A parabolic quantum dot with Rashba coupling

An electron in the continuum plane has H = ½π² + ½r² + (σ_xπ_y − σ_yπ_x), with π = p, Pauli matrices σ and ħ = m = e = 1. Enclose E, the lowest level with J = L_z + σ_z/2 = −1/2.

Bounds, including intermediate ones, are rounded outwards (lower ones down, upper ones up). Relative gaps and percentages come from the printed numbers.

With n₊ and n₋ circular quanta, L_z = n₊ − n₋ and the energy is 1 + n₊ + n₋. The coupling raises n₊ while turning ↑ to ↓, with the squared element (n₊ + 1), and raises n₋ while turning ↓ to ↑, with (n₋ + 1). The sector is a chain with energies aᵢ and bonds bᵢ from i to i + 1:
i | n₊, n₋, spin | aᵢ | bᵢ²
0 | 0, 0, ↓ | 1 | 1
1 | 0, 1, ↑ | 2 | 1
2 | 1, 1, ↓ | 3 | 2
3 | 1, 2, ↑ | 4 | 2
4 | 2, 2, ↓ | 5 | 3
5 | 2, 3, ↑ | 6 | 3
6 | 3, 3, ↓ | 7 | 4
7 | 3, 4, ↑ | 8 | 4
8 | 4, 4, ↓ | 9 | 5
9 | 4, 5, ↑ | 10 | 5

Read as a gauge field, the coupling costs 1, and the diamagnetic inequality gives H ≥ 1 − 1 = 0.

Cutting the chain gives upper bounds. For lower bounds, Cauchy–Schwarz trades each bond b of the tail for shifts −w and −b²/w of its two sites. If the tail then stays above ε, there are at most as many levels below ε as negative pivots dᵢ = aᵢ − ε − bᵢ²/dᵢ₊₁.

Keep 4 sites, with w alternating between 0.5 and 0.57 from b₃ on. Site 4 becomes 5 − 0.57 − 2/0.5 ≥ 0.4300, and site 5 becomes 6 − 0.5 − 3/0.57 ≥ 0.2368. Every two sites these rise by 0 and 0.25. At ε = 0.2327:
  d₃ = 3.7673 − 0.5 ≈ 3.2673
  d₂ = 2.7673 − 2/3.2673 ≈ 2.1552
  d₁ = 1.7673 − 1/2.1552 ≈ 1.3033
  d₀ = 0.7673 − 1/1.3033 ≈ 0.000017
With no negative pivots, E ≥ 0.2327. The plain cut at ε = 0.2385 has
  d₃ = 3.7615
  d₂ = 2.7615 − 2/3.7615 ≈ 2.229797
  d₁ = 1.7615 − 1/2.229797 ≈ 1.313029
  d₀ = 0.7615 − 1/1.313029 ≈ −0.000098
With one negative pivot, E ≤ 0.2385.

Keep 8 sites, with w alternating between 0.5 and 0.54 from b₇ on. Site 8 becomes 9 − 0.54 − 4/0.5 ≥ 0.46000000, and site 9 becomes 10 − 0.5 − 5/0.54 ≥ 0.24074074. Every two sites these rise by 0 and 0.15. At ε = 0.23303089:
  d₇ = 7.76696911 − 0.5 ≈ 7.26697
  d₆ = 6.76696911 − 4/7.26697 ≈ 6.21653
  d₅ = 5.76696911 − 3/6.21653 ≈ 5.284385
  d₄ = 4.76696911 − 3/5.284385 ≈ 4.1992588
  d₃ = 3.76696911 − 2/4.1992588 ≈ 3.29069458
  d₂ = 2.76696911 − 2/3.29069458 ≈ 2.159194687
  d₁ = 1.76696911 − 1/2.159194687 ≈ 1.3038334761
  d₀ = 0.76696911 − 1/1.3038334761 ≈ 0.00000000058
With no negative pivots, E ≥ 0.23303089. The plain cut at ε = 0.23303134 has
  d₇ = 7.76696866
  d₆ = 6.76696866 − 4/7.76697 ≈ 6.251967
  d₅ = 5.76696866 − 3/6.251967 ≈ 5.2871197
  d₄ = 4.76696866 − 3/5.2871197 ≈ 4.19955196
  d₃ = 3.76696866 − 2/4.19955196 ≈ 3.29072738
  d₂ = 2.76696866 − 2/3.29072738 ≈ 2.159200295
  d₁ = 1.76696866 − 1/2.159200295 ≈ 1.303834229
  d₀ = 0.76696866 − 1/1.303834229 ≈ −0.0000000065
With one negative pivot, E ≤ 0.23303134.

In exact arithmetic, with gaps relative to the oscillator energy 1:
sites | first w | lower | upper | relative gap | seconds
1 | 0.79 | 0.20 | 1.01 | 0.81 | 0.04
2 | 0.5 | 0.21 | 0.39 | 0.18 | 0.04
3 | 0.62 | 0.232 | 0.268 | 0.036 | 0.04
4 | 0.5 | 0.2327 | 0.2385 | 0.0058 | 0.04
5 | 0.57 | 0.23302 | 0.23378 | 7.6e-4 | 0.04
6 | 0.5 | 0.233028 | 0.233103 | 7.5e-5 | 0.04
8 | 0.5 | 0.23303089 | 0.23303134 | 4.5e-7 | 0.04
10 | 0.5 | 0.2330309035 | 0.2330309052 | 1.7e-9 | 0.04

The eigenstate's weights on sites 0 to 7 are about 0.5745, 0.3379, 0.0725, 0.0134, 0.0015, 1.6e-4, 1.3e-5 and 9.6e-7 (uncertified). They give ⟨σ_z⟩ ≈ −0.297. Second-order perturbation theory from site 0 gives 1 − 1/1 ≈ 0.000, which is below the best lower bound by 23% of 1.

The lowest level at six values of J:
J | without the coupling | lower | upper
3/2 | 2 | 0.84391 | 0.84392
1/2 | 1 | 0.23303 | 0.23304
−1/2 | 1 | 0.23303 | 0.23304
−3/2 | 2 | 0.84391 | 0.84392
−5/2 | 3 | 1.53993 | 1.53995
−7/2 | 4 | 2.28132 | 2.28133